A Schur complement for the quantum dimer model on a graph of twelve sites and 16 bonds

The bonds ⟨ij⟩ are 1–2, 2–3, 3–4, 3–5, 3–6, 4–5, 4–7, 5–7, 5–8, 6–8, 6–9, 6–10, 8–10, 8–11, 9–10, 11–12. The states are the coverings of all sites by disjoint bonds. Each way of re-pairing two dimers has amplitude −t, and adds v to the energy of the covering that allows it. Enclose the lowest eigenvalue E₀ for
  (a) t = 2; v = −1
  (b) t = 1; v = −3
  (c) t = 1; v = 5
  (d) t = 3; v = 5

Bounds, including intermediate ones, are rounded outwards (lower ones down, upper ones up). Percentages come from the rounded numbers as printed.

(a) No off-diagonal element is positive, so by Perron–Frobenius some ground state is nonnegative and has every symmetry. Up to the site permutation (1 12)(2 11)(3 8)(4 10)(5 6)(7 9), the amplitudes (with their weights) are ψ₁ on [1–2 3–4 5–7 6–8 9–10 11–12] (2), ψ₂ on [1–2 3–4 5–7 6–9 8–10 11–12] (1), ψ₃ on [1–2 3–5 4–7 6–8 9–10 11–12] (1), ψ₄ on [1–2 3–6 4–7 5–8 9–10 11–12] (1). The weight w counts the configurations that share an amplitude. H is symmetric for the squared norm Σ wψ², and ⟨H⟩ = Σ wψ(Hψ)/Σ wψ². On the amplitudes, H acts as
  (Hψ)₁ = −2ψ₁ − 2ψ₂ − 2ψ₃
  (Hψ)₂ = −4ψ₁ − 2ψ₂
  (Hψ)₃ = −4ψ₁ − 3ψ₃ − 2ψ₄
  (Hψ)₄ = −2ψ₃ − ψ₄

Single out ψ₃, which has the lowest diagonal entry. Call its index a, and write Hₐₖ for the coefficient of ψₖ in (Hψ)ₐ. The block Q of the other amplitudes has no positive off-diagonal element. So for any positive vector u, it exceeds the diagonal matrix of the ratios dₖ = (Qu)ₖ/uₖ by a sum of squares. Eliminating those amplitudes then proves H ≥ E, if E is below every dₖ and Σₖ HₐₖHₖₐ/(dₖ − E) ≤ Hₐₐ − E. With u = (1, …, 1) the ratios are −4, −6, −1, and E = −6.69 passes:
  8/(−4 + 6.69) + 4/(−1 + 6.69) ≤ 3.6770 ≤ −3 + 6.69 = 3.69.

With u = (17, 15, 9) the ratios are −64/17, −98/15, −1, and E = −6.57 passes:
  8/(−64/17 + 6.57) + 4/(−1 + 6.57) ≤ 3.5699 ≤ −3 + 6.57 = 3.57.

For an upper bound, ψ = (8, 7, 11, 4) has Hψ = (−52, −46, −73, −26) and ⟨H⟩ = (−832 − 322 − 803 − 104)/(128 + 49 + 121 + 16) = −2061/314 ≤ −6.5636. Second-order perturbation theory, Hₐₐ − Σₖ HₐₖHₖₐ/(Hₖₖ − Hₐₐ), gives −3 − 8 − 2 = −13, provably too low.

Hence −6.57 ≤ E₀ ≤ −6.5636, a gap of 0.18% of the trial energy's depth below the best unsymmetrized configuration (at −3). Numerically (uncertified) E₀ ≈ −6.56428, so the lower bound has 89% of the slack.

(b) Now
  (Hψ)₁ = −6ψ₁ − ψ₂ − ψ₃
  (Hψ)₂ = −2ψ₁ − 6ψ₂
  (Hψ)₃ = −2ψ₁ − 9ψ₃ − ψ₄
  (Hψ)₄ = −ψ₃ − 3ψ₄

Single out ψ₃. With u = (1, …, 1) the ratios are −7, −8, −3, and E = −9.85 passes:
  2/(−7 + 9.85) + 1/(−3 + 9.85) ≤ 0.8478 ≤ −9 + 9.85 = 0.85.

With u = (4, 3, 2) the ratios are −27/4, −26/3, −3, and E = −9.81 passes:
  2/(−27/4 + 9.81) + 1/(−3 + 9.81) ≤ 0.8005 ≤ −9 + 9.81 = 0.81.

For an upper bound, ψ = (4, 2, 13, 2) has Hψ = (−39, −20, −127, −19) and ⟨H⟩ = (−312 − 40 − 1651 − 38)/(32 + 4 + 169 + 4) = −2041/209 ≤ −9.7655. Second-order perturbation theory gives −9 − 2/3 − 1/6 ≈ −9.833, provably too low.

Hence −9.81 ≤ E₀ ≤ −9.7655, a gap of 5.8% of the trial energy's depth below the best unsymmetrized configuration (at −9). Numerically E₀ ≈ −9.7660, so the lower bound has 99% of the slack.

(c) Now
  (Hψ)₁ = 10ψ₁ − ψ₂ − ψ₃
  (Hψ)₂ = −2ψ₁ + 10ψ₂
  (Hψ)₃ = −2ψ₁ + 15ψ₃ − ψ₄
  (Hψ)₄ = −ψ₃ + 5ψ₄

Single out ψ₄. With u = (1, …, 1) the ratios are 8, 8, 13, and E = 4.87 passes:
  1/(13 − 4.87) ≤ 0.1231 ≤ 5 − 4.87 = 0.13.

With u = (1, 1, 4) the ratios are 5, 8, 29/2, and E = 4.89 passes:
  1/(29/2 − 4.89) ≤ 0.1041 ≤ 5 − 4.89 = 0.11.

For an upper bound, ψ = (1, 0, 3, 29) has Hψ = (7, −2, 14, 142) and ⟨H⟩ = (14 + 42 + 4118)/(2 + 9 + 841) = 2087/426 ≤ 4.8991. Second-order perturbation theory gives 5 − 1/10 = 4.9, provably too high.

Hence 4.89 ≤ E₀ ≤ 4.8991, a gap of 9.0% of the trial energy's depth below the best unsymmetrized configuration (at 5). Numerically E₀ ≈ 4.89668, so the lower bound has 73% of the slack.

(d) Now
  (Hψ)₁ = 10ψ₁ − 3ψ₂ − 3ψ₃
  (Hψ)₂ = −6ψ₁ + 10ψ₂
  (Hψ)₃ = −6ψ₁ + 15ψ₃ − 3ψ₄
  (Hψ)₄ = −3ψ₃ + 5ψ₄

Single out ψ₄. With u = (1, …, 1) the ratios are 4, 4, 9, and E = 3.39 passes:
  9/(9 − 3.39) ≤ 1.6043 ≤ 5 − 3.39 = 1.61.

With u = (16, 15, 19) the ratios are 29/8, 18/5, 189/19, and E = 3.58 passes:
  9/(189/19 − 3.58) ≤ 1.4135 ≤ 5 − 3.58 = 1.42.

For an upper bound, ψ = (9, 8, 11, 23) has Hψ = (33, 26, 42, 82) and ⟨H⟩ = (594 + 208 + 462 + 1886)/(162 + 64 + 121 + 529) = 525/146 ≤ 3.5959. Second-order perturbation theory gives 5 − 9/10 = 4.1, provably too high.

Hence 3.58 ≤ E₀ ≤ 3.5959, a gap of 1.1% of the trial energy's depth below the best unsymmetrized configuration (at 5). Numerically E₀ ≈ 3.5939, so the lower bound has 87% of the slack.